Lehmann's bounds on four ¹Σg⁺ levels of Li₂H⁵⁺ (line, R = 0.6 bohr)

Two electrons move in the continuum around fixed nuclei: Li(1), H and Li(2) lie on a line in that order, with spacing R, where R = 0.6. In atomic units Ĥ = h₁ + h₂ + 1/r₁₂, with h = −∇²/2 − 3/r_Li(1) − 1/r_H − 3/r_Li(2). Energies omit the nuclear repulsion, 2·3/0.6 + 9/1.2 = 17.5. The point group is D∞h, of whose rotations about the z axis only multiples of 45° are used to sort the states. In the sector ¹Σg⁺ (totally symmetric), the levels are E₀ ≤ E₁ ≤ …, with each multiplet counted once. Enclose the lowest few together.

Energy bounds are rounded outwards (lower ones and ρ down, upper ones up), and certified gaps are rounded up. Heights above E₀ and their percentages come from the printed bounds.

The states of h below −1.25 are counted by the eigenvalues above 1 of its Birman–Schwinger kernel. Expanding that in 1950 Sturmians, with a bound on the rest, shows that eigenvalue number 30 is at most 0.97, so there are only 29: 5×σg + 4×σu + 4×πu + 2×πg + 2×δg + δu + φu. Gaussian orbitals |i⟩ approximate those, and 2×σg + πg + σu + πu more allow for correlation. Bounds on their residuals prove h ≥ Σ eᵢ|i⟩⟨i| − 1.25(1 − P), where P projects on all 36. These are the main ones used below, with their radius about the centre of charge, their mean inverse distance from each kind of centre (which shows where they sit) and their e:

orbital | √⟨r²⟩ | ⟨1/r_Li(1)⟩ | ⟨1/r_H⟩ | e
1σg | 0.659 | 1.94 | 2.10 | −9.471
1σu | 0.796 | 2.14 | 1.50 | −7.773
2σg | 1.31 | 1.11 | 1.37 | −3.755
3σg | 1.5 | 0.97 | 0.87 | −3.411
2σu | 1.9 | 0.77 | 0.68 | −2.885
4σg | 2.8 | 0.52 | 0.63 | −1.924
5σg | 2.9 | 0.51 | 0.47 | −1.792

Without repulsion a configuration has its bare energy, the sum of its e. A state with an electron outside P is only known to lie above −9.471 − 1.25 = −10.721, a ceiling on every bound from these orbitals. Bazley's projection restores part of the repulsion: by Cauchy–Schwarz, 1/r₁₂ is at least the operator that is (Q r₁₂ Q)⁻¹ on a set Q of configurations and 0 elsewhere, so that replacement lowers every level.

Alone in Q, a configuration is lifted by 1/⟨r₁₂⟩, which is less than its true ⟨1/r₁₂⟩, while the others stay at their bare energies. The lowest few are:

sector | configuration | bare | ⟨r₁₂⟩ | bare + 1/⟨r₁₂⟩ | ⟨1/r₁₂⟩
¹Σg⁺ | (1σg)² | −9.471 − 9.471 = −18.942 | 0.8464 | −17.76 | 1.58
¹Σg⁺ | (1σu)² | −7.773 − 7.773 = −15.546 | 1.001 | −14.55 | 1.50
¹Σg⁺ | 1σg 2σg | −9.471 − 3.755 = −13.226 | 1.287 | −12.45 | 1.19
¹Σg⁺ | 1σg 3σg | −9.471 − 3.411 = −12.882 | 1.480 | −12.21 | 0.902
¹Σg⁺ | 1σg 4σg | −9.471 − 1.924 = −11.395 | 2.631 | −11.01 | 0.548
¹Σg⁺ | 1σg 5σg | −9.471 − 1.792 = −11.263 | 2.769 | −10.90 | 0.483
¹Σg⁺ | 1σu 2σu | −7.773 − 2.885 = −10.658 | 1.888 | −10.13 | 0.746

That projection supplies a ρ ≤ Eₙ. Take the lowest n Ritz functions ψ of K correlated Gaussians, with upper bounds λ and residuals r = (Ĥ − λ)ψ. If their matrix of (Ĥ − x)(Ĥ − ρ) has k negative eigenvalues, then at least k levels lie between x and ρ, so Eₙ₋ₖ > x. That is Lehmann's bound. Even with half its kinetic energy, h is certified to stay above −14.2. So with T the electrons' kinetic energy and any s > 0, Ĥ + c ≥ (T + s)/2 for c = 28.4 + s/2. Dividing the product by Ĥ + c gives a weighted bound, in which (ρ + c)μ takes the place of ‖r‖² when x is near λ, for a certified μ ≥ 2⟨r|(T + s)⁻¹|r⟩. For comparison, "one by one" estimates the gap from applying that to single functions from the top down, each taking as its ρ the better of the result for the level above and Bazley's bound on it.

¹Σg⁺ has 7·8/2 (σg⊗σg) + 5·6/2 (σu⊗σu) + 5·6/2 (πu⊗πu) + 3·4/2 (πg⊗πg) + 2·3/2 (δg⊗δg) + 1·2/2 (δu⊗δu) + 1·2/2 (φu⊗φu) = 69 configurations. With Q made from the lowest orbitals:

orbitals | size of Q | E₀ ≥ | E₁ ≥ | E₂ ≥ | E₃ ≥ | E₄ ≥
1 | 1 | −17.761 | −15.546 | −13.226 | −12.882 | −11.395
2 | 2 | −17.691 | −14.422 | −13.226 | −12.882 | −11.395
4 | 3 | −17.681 | −14.419 | −13.226 | −12.882 | −11.395
5 | 5 | −17.654 | −14.391 | −12.882 | −12.380 | −11.395
7 | 10 | −17.643 | −14.349 | −12.402 | −12.102 | −11.395
13 | 14 | −17.638 | −14.346 | −12.399 | −12.101 | −11.395
18 | 29 | −17.630 | −14.333 | −12.370 | −12.070 | −10.984
29 | 43 | −17.627 | −14.325 | −12.366 | −12.069 | −10.980
31 | 56 | −17.590 | −14.285 | −12.313 | −12.027 | −10.940
36 | 69 | −17.559 | −14.221 | −12.300 | −12.024 | −10.935

Take n = 4, ρ = −10.935, s = 5 and c = 30.9. In brackets is each Ritz value's gap to its weighted lower bound, with both rounded outwards:

K | λ₀ | λ₁ | λ₂ | λ₃ | seconds
8 | −17.273 (6.973) | −13.843 (4.842) | −12.060 (4.940) | −11.357 (4.147) | 0.1
16 | −17.450 (0.345) | −14.046 (2.050) | −12.164 (2.714) | −11.785 (2.730) | 0.3
32 | −17.486 (0.066) | −14.091 (0.225) | −12.238 (0.989) | −11.892 (0.746) | 0.9
64 | −17.4939 (0.0095) | −14.104 (0.029) | −12.252 (0.083) | −11.916 (0.174) | 2.4
128 | −17.4950 (0.0013) | −14.1057 (0.0036) | −12.2549 (0.0075) | −11.920 (0.019) | 8.2
256 | −17.49514 (0.00014) | −14.10592 (0.00037) | −12.25514 (0.00093) | −11.9210 (0.0021) | 33

At K = 256, the certified gaps compare with the estimates from the matrix's diagonal alone:

level | ‖r‖²/(ρ − λ) | unweighted gap | μ(ρ + c)/(ρ − λ) | weighted gap | one by one
E₀ | 0.996/6.56014 ≈ 0.15 | 0.16 | 4.15×10⁻⁵·19.965/6.56014 ≈ 0.00013 | 0.00014 | 0.00021
E₁ | 1.28/3.17092 ≈ 0.40 | 0.41 | 5.66×10⁻⁵·19.965/3.17092 ≈ 0.00036 | 0.00037 | 0.00057
E₂ | 0.882/1.32014 ≈ 0.67 | 0.69 | 6.11×10⁻⁵·19.965/1.32014 ≈ 0.00092 | 0.00093 | 0.0035
E₃ | 0.938/0.9860 ≈ 0.95 | 0.94 | 9.86×10⁻⁵·19.965/0.9860 ≈ 0.0020 | 0.0021 | 0.0020

level | leading configurations (uncertified) | best enclosure | height above E₀
E₀ | (1σg)² 97% | [−17.49528, −17.49514] | —
E₁ | (1σu)² 94% | [−14.10629, −14.10592] | [3.38885, 3.38936] (±0.0075%)
E₂ | 1σg 2σg 62%, 1σg 3σg 33% | [−12.25607, −12.25514] | [5.23907, 5.24014] (±0.010%)
E₃ | 1σg 3σg 61%, 1σg 2σg 30% | [−11.9231, −11.9210] | [5.57204, 5.57428] (±0.020%)